Relaxation rate of a facilitated spin chain with a softened constraint

In equilibrium the sites of an infinite chain independently hold 0 or 1, with probabilities 1/9 and 8/9. Site i is redrawn at rate 1 if at least one of the sets {i + 1} and {i + 2} holds only 1's, and at rate 1/4 otherwise. Bound the generator's gap Δ.

All bounds are rounded outwards (lower ones down, upper ones up). The percentage width comes from the printed bounds, as does the percentage after “at least”, which is rounded down.

Minus the generator is H = Σhᵢ, where hᵢ = g(1 − average over site i), and the rate g depends on the context, which is written with a dot for that site. Comparison with independent sites gives Δ ≥ 1/4.

On 2 free sites (in parentheses) between fixed ones, the nonzero blocks of H are
(00,01,10,11)00: [[16,−8,−8,0], [−1,33,0,−32], [−1,0,9,−8], [0,−4,−1,5]]/36, characteristic polynomial x(4x − 1)(48x² − 72x + 23), eigenvalues 0, 1/4, (9 − 2√3)/12, (9 + 2√3)/12
(00,01,10,11)01: [[40,−32,−8,0], [−4,36,0,−32], [−1,0,33,−32], [0,−4,−4,8]]/36, characteristic polynomial x(x − 1)(12x² − 27x + 14), eigenvalues 0, (27 − √57)/24, 1, (27 + √57)/24
(00,01,10,11)10 (and 1 more with this spectrum): [[16,−8,−8,0], [−1,9,0,−8], [−1,0,9,−8], [0,−1,−1,2]]/9, eigenvalues 0, 1 (×2), 2

On 3 free sites, the slowest blocks of H are
(000,001,010,011,100,101,110,111)00: [[24,−8,−8,0,−8,0,0,0], [−1,65,0,−32,0,−32,0,0], [−1,0,41,−8,0,0,−32,0], [0,−4,−1,37,0,0,0,−32], [−1,0,0,0,17,−8,−8,0], [0,−4,0,0,−1,37,0,−32], [0,0,−4,0,−1,0,13,−8], [0,0,0,−4,0,−4,−1,9]]/36, eigenvalues 0, 1/4, (9 − 2√3)/12, 0.676, 1.01, …
(000,001,010,011,100,101,110,111)01: [[48,−32,−8,0,−8,0,0,0], [−4,68,0,−32,0,−32,0,0], [−1,0,65,−32,0,0,−32,0], [0,−4,−4,40,0,0,0,−32], [−1,0,0,0,41,−32,−8,0], [0,−4,0,0,−4,40,0,−32], [0,0,−4,0,−1,0,37,−32], [0,0,0,−4,0,−4,−4,12]]/36, characteristic polynomial x(x − 1)(12x² − 27x + 14)(1296x⁴ − 8424x³ + 19845x² − 20001x + 7270), eigenvalues 0, (27 − √57)/24, 0.970, 1, 1.30, …

A short certificate, checked exactly, is M = 0.05{h₁,h₂} + 0.95{h₂,h₃} + {h₁,h₃} + ΣᵢΣ_P aᵢ(P) g(P) Pᵢ ≥ 0, where h = Σg(P) P, with one projector P for each context:
context | g | a₁, a₂, a₃ | g − Σa
·00 | 1/4 | −0.41, −0.3, 0.04 | 0.92
·01 | 1 | 0.4, −0.35, 0.03 | 0.92
·10 | 1 | −0.12, 0.19, 0.01 | 0.92
·11 | 1 | 0.01, 0.06, 0.01 | 0.92
The anticommutators have total weight 1 at each distance up to 2, as in H², and farther terms commute and have products ≥ 0. So the translates of M add up to at most H² − 0.92H, and Δ ≥ 0.92.

Upper bounds. A test function Σₓe^(ikx)uₓ gives Δ ≤ f/S, its Dirichlet form over its variance, per site. Below, [w] is 1 where the string w occurs and 0 elsewhere. For u = [0] at k = 0, f sums probability × rate × |change|² over one direction of each move that contributes: (1→0)00 8/729 × 1/36 × 1; (1→0)01 64/729 × 1/9 × 1; (1→0)1 64/81 × 1/9 × 1. S is the Fourier sum of the covariances at all distances, and both come from unrounded values. The best few distinct bounds from each length of string, with k the best multiple of π/2 or π/3 for each u:
u | mean | covariance at distance 0, 1, … | k | S | f | Δ ≤
[0] | 1/9 | 8/81 | 0 | 8/81 | 214/2187 | 107/108
[10] | 8/81 | 584/6561, −64/6561 | π | 712/6561 | 754/6561 | 377/356
[11] | 64/81 | 1088/6561, 512/6561 | 0 | 704/2187 | 6512/19683 | 37/36
[101] | 64/729 | 0.0801, −0.00771, 0.000963 | π | 0.0974 | 0.0994 | 1.03
[111] | 512/729 | 0.209, 0.131, 0.0617 | 0 | 0.594 | 0.634 | 1.07
[1111] | 4096/6561 | 0.235, 0.165, 0.104, 0.0487 | 0 | 0.869 | 0.963 | 1.11
[11111] | 0.555 | 0.247, 0.185, 0.131, 0.0818, … | 0 | 1.12 | 1.29 | 1.16
[111111] | 0.493 | 0.250, 0.195, 0.146, 0.103, … | 0 | 1.33 | 1.59 | 1.20
Optimizing u on 2, 3, 7, 9 sites (2, 4, 64, 256 parameters, 0.4 s) gives Δ ≤ 0.9901, 0.98288, 0.982465, 0.982465.

Lower bounds. Let εₘ be the least nonzero level of m consecutive terms with the worst fixed boundary. Terms more than 2 apart commute, so their products are ≥ 0, and ‖h‖ ≤ 1. Squaring the block and adding its translates, as Knabe did, then gives Δ ≥ (mεₘ − 2²)/(m − 2), which no length below makes positive. More flexibly, a semidefinite program makes Σᵢⱼhᵢhⱼ/(m − |i − j|) − γΣhᵢ/m + Y⊗1 − 1⊗Y ≥ 0 on the block, where Y acts on the excited states of m − 1 terms, within each class of strings that they connect. Over all translates Y cancels and only distant products are missing, so H² ≥ γH and Δ ≥ γ.
m | largest matrix | εₘ ≥ | that boundary | unknowns in Y | γ | seconds
3 | 8 | 1/4 | …00 | 24 | 0.957 | 0.02
4 | 16 | 1/4 | …00 | 112 | 0.98228 | 0.03
5 | 32 | 1/4 | …00 | 480 | 0.982462 | 0.1
6 | 64 | 1/4 | …00 | – | not run | <0.01
7 | 128 | 0.249999 | …00 | – | not run | 0.03
8 | 256 | 0.249999 | …00 | – | not run | 0.1

What mattered at m = 5. Each version of that inequality is limited by a worst block state (uncertified), whose products at distance 0, 1, … add up to about the best γ, in units of its energy. With Y = 0 it has ≈0, ≈0, ≈0, ≈0, 100% of its energy on successive terms, whereas Y forces equal shares.
version | % of its energy in the leading contexts | products by distance | γ
Y = 0 | ·00: 100 | 0.250, ≈0, ≈0, ≈0, ≈0 | 0.249
no products beyond distance 2 | ·11: 73, ·01: 12, ·10: 11, ·00: 4 | 0.969, 0.014, −0.003 | 0.9800
full | ·11: 76, ·01: 12, ·10: 11, ·00: 1 | 0.991, 0.001, −0.010, 0.0002, ≈0 | 0.982462

So 0.982462 ≤ Δ ≤ 0.982465, a width of under 0.001% of the upper bound. The level ε₈ ≤ 0.250001, with ≈0, ≈0, ≈0, ≈0, ≈0, ≈0, ≈0, 100% of its energy on successive terms, lies at least 74% below Δ: the ends put it inside the bulk gap.